Density-matrix bounds for H₂BBH as B2–B1–H1 bends, (5e, 7o)

The model geometry is planar C2v, with these bond lengths in Å: B1–B2 1.58; B1–H1 1.19; B2–H2, B2–H3 1.21. Angles: B2–B1–H1 180°, H2–B2–B1 121°. From there the angle B2–B1–H1 is set to θ = 90°, 105°, 120°, 135°, 150°, 165° and 180°, the two arms turning rigidly in the molecular plane, so that the dihedral H2–B2–B1–H1 is 0°. At each point H is the Coulomb Hamiltonian of 5 electrons in the 7 natural orbitals of a ²A″ CASSCF/cc-pVDZ solution, with 4 inner orbitals (4 a′) kept full. This finite model is defined by its integrals in double precision, and its lower bounds say nothing about the continuum.

Orbitals at 165° (Cs labels; main atomic weights):
1 (a′): σ(B1–H1); H1 1s 47%, B1 2p 27%
2 (a′): σ(B1–B2); B2 2p 37%, B1 2p 27%, B1 2s 25%
3 (a″): π(B1–B2); B1 2p 69%, B2 2p 31%
4 (a′): σ*(B1–B2, B1–H1); B1 2s 43%, H1 1s 33%
5 (a′): σ*(B1–H1); B1 2p 53%, H1 1s 8%, non-valence 20%
6 (a″): π*(B1–B2); B2 2p 57%, B1 2p 28%, non-valence 15%
7 (a′): σ*(B1–B2); B1 2p 38%, B2 2p 17%, B2 2s 17%, non-valence 11%

E(θ) is H's lowest doublet eigenvalue, in millihartree (mEh) from −51.016 hartree. The correlation energy will mean its depth below Φ, the high-spin determinant of these orbitals with most weight in that state. How do the lower bounds hold up along this path, and what do they prove about its shape?

Energy bounds are rounded outwards (lower ones down, upper ones up). The gaps and percentages that follow come from the printed numbers.

⟨H⟩ is linear in the one- and two-electron density matrices (the moments), so its minimum under conditions that every state obeys is a lower bound, here certified in interval arithmetic. The minimizing moments are called the optimum. With annihilators a, occupations n = a†a and their total N, ⟨B†B⟩ ≥ 0 for any linear combination B of monomials aa (D), a†a† (Q) or a†a (G). For aaa (T1) or a†aa (T2), the three-electron terms cancel in ⟨B†B + BB†⟩ ≥ 0. With S_z = S = 1/2, the sum rules are ⟨X(N↑ − 3)⟩ = ⟨X(N↓ − 2)⟩ = ⟨XS₊⟩ = 0 for X = 1 or a†a.

Full CI gives the trial state Ψ (²A″), which is numerically exact, so the gaps below are the lower bounds' own slack.
θ | natural occupations | weight of Φ | correlation energy | E ≤
90° | 1.96 1.95 0.99 0.05 0.03 0.01 0.01 | 0.95 | 55.7 | 67.506
105° | 1.97 1.96 0.99 0.04 0.02 0.01 0.01 | 0.96 | 52.0 | 29.515
120° | 1.97 1.96 0.99 0.03 0.02 0.01 0.01 | 0.96 | 48.9 | 0.842
135° | 1.97 1.97 0.99 0.03 0.02 0.01 0.01 | 0.96 | 46.5 | −20.219
150° | 1.97 1.97 0.99 0.03 0.02 0.01 0.01 | 0.97 | 44.7 | −34.713
165° | 1.98 1.97 0.99 0.02 0.01 0.01 0.01 | 0.97 | 43.7 | −43.221
180° | 1.98 1.97 0.99 0.02 0.01 0.01 0.01 | 0.97 | 43.3 | −46.028

Lower bounds, with each gap as a share of the correlation energy:
θ | DQ | DQG | DQG+T1 | DQG+T1+T2
90° | −54.8 (220%) | 60.87 (12%) | 64.03 (6.2%) | 67.365 (0.25%)
105° | −77.1 (205%) | 22.83 (13%) | 26.29 (6.2%) | 29.400 (0.22%)
120° | −93.6 (193%) | −5.80 (14%) | −2.07 (6.0%) | 0.747 (0.19%)
135° | −103.4 (179%) | −26.58 (14%) | −22.72 (5.4%) | −20.299 (0.17%)
150° | −109.4 (167%) | −40.68 (13%) | −36.84 (4.8%) | −34.783 (0.16%)
165° | −112.7 (159%) | −48.86 (13%) | −45.073 (4.2%) | −43.283 (0.14%)
180° | −113.5 (156%) | −51.51 (13%) | −47.753 (4.0%) | −46.088 (0.14%)
mean seconds | 0.4 | 0.6 | 1.2 | 8.5

Next is the DQG optimum, uncertified. An eigenvalue is the least value of a condition's mean square over B with coefficients of norm 1 (– if above −10⁻⁵).
θ | DQG gap | largest difference from Ψ's occupations | T1 eigenvalue | T2 eigenvalue | gap closed by T1
90° | 6.636 | 0.012 | −0.0067 | −0.010 | 48%
105° | 6.685 | 0.010 | −0.0068 | −0.011 | 52%
120° | 6.642 | 0.0090 | −0.0066 | −0.011 | 56%
135° | 6.361 | 0.0077 | −0.0066 | −0.012 | 61%
150° | 5.967 | 0.0066 | −0.0073 | −0.013 | 64%
165° | 5.639 | 0.0059 | −0.0076 | −0.014 | 67%
180° | 5.482 | 0.0058 | −0.0076 | −0.014 | 69%

At 90°, Ψ has the leading weights |2210000⟩ 0.950, |1111100⟩ 0.012, |2012000⟩ 0.0072 (digits are occupations of that point's natural orbitals, in order). The DQG optimum violates T2, for example on orbitals 1, 2 [σ(B1–B2, B1–H1)], 4 [σ*(B1–B2, B1–H1)] and 5 [σ*(B1–H1)]. Take B₁ = a†₂↑a₅↓a₁↓ and B₂ = a†₅↑a₅↓a₄↓ (braces are anticommutators).
rounded mean of | Ψ | DQG
{B₁†, B₁} = n₁↓(1−n₂↑)n₅↓ + (1−n₁↓)n₂↑(1−n₅↓) = n₂↑ − n₁↓n₂↑ + n₁↓n₅↓ − n₂↑n₅↓ | 0.0178 | 0.0166
{B₂†, B₂} = n₄↓(1−n₅↑)n₅↓ + (1−n₄↓)n₅↑(1−n₅↓) | 0.0021 | −0.0006
{B₁†, B₂} = [n₅↓ + (1−n₅↓)]a†₁↓a†₅↑a₄↓a₂↑ = a†₁↓a†₅↑a₄↓a₂↑ | −0.0034 | −0.0053
The last column's −0.0006 for B₂ is already impossible, and the cross term makes it worse. For B = B₁ + 2B₂, ⟨B†B + BB†⟩ = 0.0166 − 4×0.0006 − 4×0.0053 = −0.0070, against 0.0126 in Ψ. Alone, this 2×2 block, the better of two tried, gives E ≥ 60.93, closing 0.9% of the gap.

At 105°, where the DQG gap is largest in mEh, Ψ has the leading weights |2210000⟩ 0.956, |1111100⟩ 0.010, |2012000⟩ 0.0049. The DQG optimum violates T2, for example on orbitals 1 [σ(B1–B2, B1–H1)], 3 [π(B1–B2)], 4 [σ*(B1–B2, B1–H1)] and 6 [π*(B1–B2)]. Take B₁ = a†₁↓a₆↑a₄↑ and B₂ = a†₃↓a₆↑a₃↑.
rounded mean of | Ψ | DQG
{B₁†, B₁} = (1−n₁↓)n₄↑n₆↑ + n₁↓(1−n₄↑)(1−n₆↑) = n₁↓ − n₁↓n₄↑ − n₁↓n₆↑ + n₄↑n₆↑ | 0.9639 | 0.9683
{B₂†, B₂} = n₃↑(1−n₃↓)n₆↑ + (1−n₃↑)n₃↓(1−n₆↑) | 0.0032 | 0.0010
{B₁†, B₂} = −[n₆↑ + (1−n₆↑)]a†₃↓a†₄↑a₃↑a₁↓ = −a†₃↓a†₄↑a₃↑a₁↓ | −0.0399 | −0.0529
In the last column the cross term's size exceeds the Cauchy–Schwarz limit √(0.9683×0.0010) = 0.0311. For B = B₁ + 13B₂, ⟨B†B + BB†⟩ = 0.9683 + 169×0.0010 − 26×0.0529 = −0.2381, against 0.4673 in Ψ. Alone, this 2×2 block gives E ≥ 22.89, closing 0.9% of the gap.

That optimum also violates T1, for example on orbitals 1, 2 [σ(B1–B2, B1–H1)], 3 [π(B1–B2)], 4 [σ*(B1–B2, B1–H1)] and 6 [π*(B1–B2)]. Take B₁ = a₂↓a₂↑a₁↓, B₂ = a₆↑a₃↓a₁↓ and B₃ = a₄↓a₄↑a₁↓.
rounded mean of | Ψ | DQG
{B₁†, B₁} = n₁↓n₂↑n₂↓ + (1−n₁↓)(1−n₂↑)(1−n₂↓) = 1 − n₁↓ − n₂↑ − n₂↓ + n₁↓n₂↑ + n₁↓n₂↓ + n₂↑n₂↓ | 0.9572 | 0.9605
{B₂†, B₂} = n₁↓n₃↓n₆↑ + (1−n₁↓)(1−n₃↓)(1−n₆↑) | 0.0145 | 0.0105
{B₃†, B₃} = n₁↓n₄↑n₄↓ + (1−n₁↓)(1−n₄↑)(1−n₄↓) | 0.0087 | 0.0045
{B₁†, B₂} = [n₁↓ + (1−n₁↓)]a†₂↑a†₂↓a₆↑a₃↓ = a†₂↑a†₂↓a₆↑a₃↓ | 0.0193 | 0.0364
{B₁†, B₃} = [n₁↓ + (1−n₁↓)]a†₂↑a†₂↓a₄↓a₄↑ = a†₂↑a†₂↓a₄↓a₄↑ | −0.0689 | −0.0658
{B₂†, B₃} = [n₁↓ + (1−n₁↓)]a†₃↓a†₆↑a₄↓a₄↑ = a†₃↓a†₆↑a₄↓a₄↑ | 0.0002 | 0.0006
For B = B₁ − 3B₂ + 10B₃, the last column gives ⟨B†B + BB†⟩ = 0.9605 + 9×0.0105 + 100×0.0045 − 6×0.0364 − 20×0.0658 − 60×0.0006 = −0.0654, against 0.4519 in Ψ. Alone, this 3×3 block gains next to nothing.

At 165°, Ψ has the leading weights |2210000⟩ 0.968, |2010200⟩ 0.0053, |0212000⟩ 0.0050. The DQG optimum violates T1, for example on orbitals 1 [σ(B1–H1)], 2 [σ(B1–B2)], 3 [π(B1–B2)], 4 [σ*(B1–B2, B1–H1)] and 6 [π*(B1–B2)]. Take B₁ = a₆↑a₄↓a₄↑, B₂ = a₆↑a₁↓a₁↑ and B₃ = a₄↑a₃↑a₂↓, with {B₂†, B₃} = 0.
rounded mean of | Ψ | DQG
{B₁†, B₁} = n₄↑n₄↓n₆↑ + (1−n₄↑)(1−n₄↓)(1−n₆↑) = 1 − n₄↑ − n₄↓ − n₆↑ + n₄↑n₄↓ + n₄↑n₆↑ + n₄↓n₆↑ | 0.9771 | 0.9822
{B₂†, B₂} = n₁↑n₁↓n₆↑ + (1−n₁↑)(1−n₁↓)(1−n₆↑) | 0.0142 | 0.0080
{B₃†, B₃} = n₂↓n₃↑n₄↑ + (1−n₂↓)(1−n₃↑)(1−n₄↑) | 0.0110 | 0.0057
{B₁†, B₂} = [n₆↑ + (1−n₆↑)]a†₄↑a†₄↓a₁↓a₁↑ = a†₄↑a†₄↓a₁↓a₁↑ | −0.0707 | −0.0782
{B₁†, B₃} = [n₄↑ + (1−n₄↑)]a†₄↓a†₆↑a₃↑a₂↓ = a†₄↓a†₆↑a₃↑a₂↓ | −0.0468 | −0.0659
For B = B₁ + 5B₂ + 5B₃, the last column gives ⟨B†B + BB†⟩ = 0.9822 + 25×0.0080 + 25×0.0057 − 10×0.0782 − 10×0.0659 = −0.1163, against 0.4321 in Ψ. Alone, this 3×3 block gives E ≥ −48.72, closing 2.5% of the gap.

That optimum also violates T2, for example on orbitals 1 [σ(B1–H1)], 2 [σ(B1–B2)], 3 [π(B1–B2)], 4 [σ*(B1–B2, B1–H1)] and 6 [π*(B1–B2)]. Take B₁ = a†₁↓a₆↑a₄↓, B₂ = a†₄↑a₆↑a₁↑ and B₃ = a†₁↓a₃↑a₂↓, with {B₂†, B₃} = 0.
rounded mean of | Ψ | DQG
{B₁†, B₁} = (1−n₁↓)n₄↓n₆↑ + n₁↓(1−n₄↓)(1−n₆↑) = n₁↓ − n₁↓n₄↓ − n₁↓n₆↑ + n₄↓n₆↑ | 0.9783 | 0.9848
{B₂†, B₂} = n₁↑(1−n₄↑)n₆↑ + (1−n₁↑)n₄↑(1−n₆↑) | 0.0126 | 0.0080
{B₃†, B₃} = (1−n₁↓)n₂↓n₃↑ + n₁↓(1−n₂↓)(1−n₃↑) | 0.0145 | 0.0046
{B₁†, B₂} = [n₆↑ + (1−n₆↑)]a†₄↑a†₄↓a₁↓a₁↑ = a†₄↑a†₄↓a₁↓a₁↑ | −0.0707 | −0.0782
{B₁†, B₃} = [(1−n₁↓) + n₁↓]a†₄↓a†₆↑a₃↑a₂↓ = a†₄↓a†₆↑a₃↑a₂↓ | −0.0468 | −0.0659
For B = B₁ + 5B₂ + 6B₃, the last column gives ⟨B†B + BB†⟩ = 0.9848 + 25×0.0080 + 36×0.0046 − 10×0.0782 − 12×0.0659 = −0.2224, against 0.5467 in Ψ. Alone, this 3×3 block gives E ≥ −48.72, closing 2.5% of the gap.

One point's lower bound and another's upper bound enclose E(90°) − E(180°), which the trial energies put at 113.534.
conditions | at least | at most | width over that
DQG | 60.87 − (−46.028) = 106.898 | 67.506 − (−51.51) = 119.016 | 11%
DQG+T1 | 64.03 − (−46.028) = 110.058 | 67.506 − (−47.753) = 115.259 | 4.6%
DQG+T1+T2 | 67.365 − (−46.028) = 113.393 | 67.506 − (−46.088) = 113.594 | 0.18%
DQG+T1 proves that 180° is the lowest of these points in this orbital space, whereas DQG cannot rule out 165°.